Free energy of a mixed-spin Heisenberg cluster of six sites

Quantum spins a, b, c of size 1/2 and d, e, f of size 2 have H = ΣJ S·S′ = a·e + b·f + c·d + d·e + d·f + e·f. With ħ and Boltzmann's constant 1, bound F = −T ln Z at T = 4.

Bounds are rounded outwards (lower ones down, upper ones up), and the gaps between them come from the printed numbers.

There are 2³ × 5³ = 1000 states. With X = S(S + 1) = 3/4 and 6, the means mₙ of Hⁿ over them are m₁ = 0, m₂ = ΣJ²XX′/3 = (3×(3/4)×6 + 3×6²)/3 = 81/2 and, with one triangle, def, m₃ = (2/3)ΣΠ(JX) − ΣJ³XX′/6 = (2/3)(216) − (243/2)/6 = 495/4. Exact integer traces give the next ones as 159759/40, 437139/16, 89568279/160, 1736306271/320.

Adding angular momenta, a·e ≥ −3/2, b·f ≥ −3/2, c·d ≥ −3/2 and (d·e + d·f + e·f) ≥ −9, so H ≥ −27/2. Parallel spins give the ceiling 15.

Z/1000 is the mean over the spectrum of φ(x) = exp(−(1/4)x), whose derivatives alternate in sign. A Gauss, Radau or Lobatto rule replaces the spectrum by a few weighted nodes with the same first K moments. It fixes none, one or both of those two ends as nodes, and the others are the roots of an orthogonal polynomial. By Hermite's remainder it overestimates Z if it has a node at −27/2, and otherwise underestimates it.
K = 2: Radau gives (2/11) φ(−27/2) + (9/11) φ(3) ≈ 5.314 + 0.386, so F ≥ −34.593.
   Radau gives (50/59) φ(−27/10) + (9/59) φ(15) ≈ 1.664 + 0.004, so F ≤ −29.677.
K = 3: Lobatto gives (104/1121) φ(−27/2) + 0.8029 φ(−7/18) + (549/5263) φ(15) ≈ 2.7113 + 0.8849 + 0.0025, so F ≥ −32.754.
   Gauss, from the roots of 18x² − 55x − 729, gives 0.6167 φ(−5.017) + 0.3833 φ(8.073) ≈ 2.1617 + 0.0509, so F ≤ −30.807.
K = 4: Radau, from the roots of 1830x² − 12177x − 54359, gives 0.04454 φ(−27/2) + 0.6796 φ(−3.058) + 0.2759 φ(9.712) ≈ 1.302 + 1.460 + 0.024, so F ≥ −31.730.
   Radau, from the roots of 1040x² + 2310x − 27303, gives 0.45772 φ(−6.3533) + 0.4809 φ(4.132) + 0.06139 φ(15) ≈ 2.2408 + 0.1712 + 0.0014, so F ≤ −31.155.
K = 5: Lobatto, from the roots of 436840x² − 543750x − 12057103, gives 0.02459 φ(−27/2) + 0.55543 φ(−4.6680) + 0.3714 φ(5.913) + 0.04858 φ(15) ≈ 0.7186 + 1.7842 + 0.0847 + 0.0011, so F ≥ −31.436.
   Gauss, from the roots of x³ − 5.1152x² − 82.987x + 83.414, gives 0.32045 φ(−7.4766) + 0.5161 φ(0.9591) + 0.1634 φ(11.63) ≈ 2.0774 + 0.4061 + 0.0089, so F ≤ −31.284.
K = 6: Radau, from the roots of x³ − 9.3015x² − 55.131x + 207.77, gives 0.01411 φ(−27/2) + 0.43403 φ(−5.9243) + 0.4264 φ(2.829) + 0.1255 φ(12.40) ≈ 0.412 + 1.909 + 0.210 + 0.006, so F ≥ −31.355.
   Radau, from the roots of x³ + 1.41863x² − 68.4745x − 88.1168, gives 0.22163 φ(−8.3532) + 0.50413 φ(−1.284) + 0.23814 φ(8.218) + 0.036095 φ(15) ≈ 1.7888 + 0.6949 + 0.0305 + 0.0008, so F ≤ −31.320.

Twenty traces took 0.5 s. Gaps are relative to −T ln 1000 − F, which is 3.70 at the last row's midpoint, and K = 11 is skipped.
K | F ≥ | F ≤ | gap
6 | −31.355 | −31.320 | 0.95%
7 | −31.3370 | −31.3298 | 0.19%
8 | −31.3333 | −31.3318 | 0.041%
9 | −31.33253 | −31.33230 | 0.0062%
10 | −31.332423 | −31.332386 | 0.0010%
12 | −31.33239963 | −31.33239897 | 1.8×10⁻⁵%
For the lower bound at K = 6, the bond-by-bond floor −45/2 gives −31.415, and the floor −12.33 from a certified diagonalization gives −31.349.

The susceptibility has χT = tr M²e^(−H/T)/Z, with M = ΣSᶻ. The same rules bound that trace, on the spectrum weighted by M², and it is divided by the opposite bound on Z. The mean of M² over all states is ΣX/3 = 27/4, that of M²H is (2/9)ΣJXX′ = 27, and higher powers of H give 3039/8, 291117/80, 7964361/160, 193249737/320. With K = 12:
T | F ≥ | F ≤ | χT ≥ | χT ≤
16 | −111.703 | −111.702 | 5.280 | 5.281
8 | −57.437 | −57.436 | 4.226 | 4.227
4 | −31.333 | −31.332 | 2.970 | 2.971
2 | −19.466 | −19.465 | 1.857 | 1.860
1 | −14.74 | −14.66 | 0.91 | 1.12